Two-sided Dirac bounds for a muon bound to a uniformly charged W nucleus

In the continuum in three dimensions (ħ = c = 1, unit mass), the radial Dirac equations are G′ + κG/r = (1 + E − V)F and F′ − κF/r = (1 − E + V)G, with V = −0.54(3 − r²/13.69)/7.4 for r < 3.7 and −0.54/r beyond. This models a fixed nucleus with Z = 74, with rounded parameters and no other forces, and mc² is taken as 105.7 MeV. Bound the lowest level above −1 for κ = −1 (1s1/2), κ = −2 (2p3/2) and κ = 1 (2p1/2). Errors are relative to the binding energy 1 − E.

Bounds are rounded outwards (lower ones down, upper ones up). Errors come from the printed numbers.

Eliminating F shows that Q = ∫[(G′ + κG/r)²/(1 + E − V) + (1 − E + V)G²] dr vanishes on an eigenfunction. Its denominator is positive for E > −1, as V ≤ 0. Completing the square with any guess y(r) for −F/G gives Q ≥ ∫(1 + y²)(L − E)G² dr, where L = V + (1 − y² + y′ − 2κy/r)/(1 + y²). So E ≥ inf L. Since Q falls as E rises, any G with Q < 0 at a trial energy under 1 puts a level below it (Talman's minimax). Averages are taken in G². From a simple start, and with coefficients from convex optimization, each step adds the term that does best and can be rounded and proved in interval arithmetic, with near ties going to the shorter formula. A few of the others, picked by rank, are compared with it, using unrounded and uncertified optima. The tables give L at a few radii, the lower bound's error, and the time to round and prove it. Errors are measured from the middle of a validated node count's interval.

Take κ = −1 (1s1/2). As V ≥ −0.54/r, E ≥ √(1 − 0.54²) ≥ 0.8416 (84%).
1. With y = 0.16, L = V + (0.9744 + 0.32/r)/1.0256 ≥ 0.883, tightest at r ≈ 3.1.
2. Adding r e^(−r) removes 86% of the error. That gain would be 87% as large with r/(100 + r²) and 26% with 1/(10 + r). With y = 0.183 − 0.317r e^(−r), y′ + 2y/r = 0.366/r + 0.317(r − 3)e^(−r) and L ≥ 0.9094, tightest at r ≈ 1.0, 3.6 and 5.3.
3. Adding r/√(25 + r²) removes 36% of the error. That gain would be 93% as large with r e^(−0.1r) and 38% with r/(0.04 + r²). With y = 0.11 − 0.196r e^(−r) + 0.096r/√(25 + r²), y′ + 2y/r = 0.22/r + 0.196(r − 3)e^(−r) + 0.096(75 + 2r²)/(25 + r²)^(3/2) and L ≥ 0.911, tightest at r ≈ 1.0 and 3.4.
4. Adding r/(1 + r²) removes 35% of the error. That gain would be 78% as large with r e^(−5r) and 13% with e^(−2r). With y = 0.004 − 0.3r e^(−r) + 0.18r/√(25 + r²) + 0.25r/(1 + r²), y′ + 2y/r = 0.008/r + 0.3(r − 3)e^(−r) + 0.18(75 + 2r²)/(25 + r²)^(3/2) + 0.25(3 + r²)/(1 + r²)² and L ≥ 0.912, tightest at r ≈ 1.5, 3.3 and 6.9.
A node count gives 0.913826 < E < 0.913827.
step | L(0.9) | L(2.3) | L(4.2) | L(6.9) | L(10) | error | time
1 | 1.0822 | 0.8950 | 0.8958 | 0.9170 | 0.9273 | 36% | 20 ms
2 | 0.9119 | 0.9207 | 0.9101 | 0.9110 | 0.9168 | 5.1% | 0.1 s
3 | 0.9121 | 0.9173 | 0.9135 | 0.9117 | 0.9116 | 3.3% | 0.2 s
4 | 0.9286 | 0.9148 | 0.9144 | 0.9122 | 0.9141 | 2.1% | 0.3 s
G = r e^(−0.29r) has ⟨V⟩ ≈ −0.124337 and ⟨0.29²/(1.9169 − V)⟩ ≈ 0.041227, whose sum is below −0.0831, so E ≤ 0.9169 (3.6%). G = r e^(−0.384√(r² + 9)) has ⟨V⟩ ≈ −0.1313541 and ⟨(0.384r/√(9 + r²))²/(1.91394 − V)⟩ ≈ 0.0452903, whose sum is below −0.08606, so E ≤ 0.91394 (0.13%). The Schrödinger equation gives about 0.914375, rest mass included, which these bounds exclude even without the node count.

Take κ = −2 (2p3/2). As V ≥ −0.54/r, E ≥ √(1 − (0.54/2)²) ≥ 0.9628 (3.7%).
1. With y = 0.1376, L = V + (0.98106624 + 0.5504/r)/1.01893376 ≥ 0.9628, tightest at r = ∞.
2. Adding r e^(−r) removes 47% of the error. That gain would be 18% as large with e^(−r). With y = 0.1342 − 0.2r e^(−r), y′ + 4y/r = 0.5368/r + (0.2r − 1)e^(−r) and L ≥ 0.96342, tightest at r ≈ 9.2.
A node count gives 0.9641287 < E < 0.9641288.
step | L(3) | L(5.3) | L(8.8) | L(14) | L(20) | error | time
1 | 0.9719 | 0.9629 | 0.9629 | 0.9628 | 0.9628 | 3.7% | 30 ms
2 | 0.96483 | 0.96534 | 0.96343 | 0.96371 | 0.96398 | 2.0% | 0.1 s
G = r² e^(−0.26r) has ⟨V⟩ ≈ −0.0690163 and ⟨0.26²/(1.96425 − V)⟩ ≈ 0.0332563, whose sum is below −0.03575, so E ≤ 0.96425 (0.34%). G = r² e^(−0.272√(r² + 4)) has ⟨V⟩ ≈ −0.06964617 and ⟨(0.272r/√(4 + r²))²/(1.964141 − V)⟩ ≈ 0.03378696, whose sum is below −0.035859, so E ≤ 0.964141 (0.034%).

Take κ = 1 (2p1/2).
1. With y = −1.376/r + 0.13, y′ − 2y/r = 4.128/r² − 0.26/r and L ≥ 0.9609, tightest at r ≈ 7.5.
2. Adding r/√(4 + r²) removes 51% of the error. That gain would be 88% as large with r e^(−r). With y = −1.3/r − 0.17 + 0.296r/√(4 + r²), y′ − 2y/r = 3.9/r² + 0.34/r − 0.592(2 + r²)/(4 + r²)^(3/2) and L ≥ 0.96187, tightest at r ≈ 3.5 and 9.8.
3. Adding r/(25 + r²) removes 51% of the error. That gain would be 88% as large with r e^(−0.2r). With y = −0.75/r − 0.985 + 1.119r/√(4 + r²) − 0.593r/(25 + r²), y′ − 2y/r = 2.25/r² + 1.97/r − 2.238(2 + r²)/(4 + r²)^(3/2) + 0.593(25 + 3r²)/(25 + r²)² and L ≥ 0.96234, tightest at r ≈ 3.6 and 7.5.
A node count gives 0.9628002 < E < 0.9628003.
step | L(2) | L(5) | L(8.4) | L(13) | L(20) | error | time
1 | 1.0154 | 0.9615 | 0.9610 | 0.9617 | 0.9629 | 5.1% | 90 ms
2 | 0.97875 | 0.96377 | 0.96200 | 0.96218 | 0.96339 | 2.5% | 0.2 s
3 | 0.97505 | 0.96283 | 0.96236 | 0.96240 | 0.96245 | 1.2% | 0.3 s
G = r² e^(−0.27r) has ⟨V⟩ ≈ −0.0715247 and ⟨(3/r − 0.27)²/(1.96294 − V)⟩ ≈ 0.0344561, whose sum is below −0.03706, so E ≤ 0.96294 (0.38%). G = r² e^(−0.283√(r² + 4)) has ⟨V⟩ ≈ −0.07215169 and ⟨(3/r − 0.283r/√(4 + r²))²/(1.962822 − V)⟩ ≈ 0.03497319, whose sum is below −0.037178, so E ≤ 0.962822 (0.058%).

Without the node counts, the best bounds above put E(−2) − E(−1) between 5.23 and 5.52 MeV, and E(1) − E(−2) between −0.20 and −0.06 MeV, which fixes the sign of this spin–orbit splitting.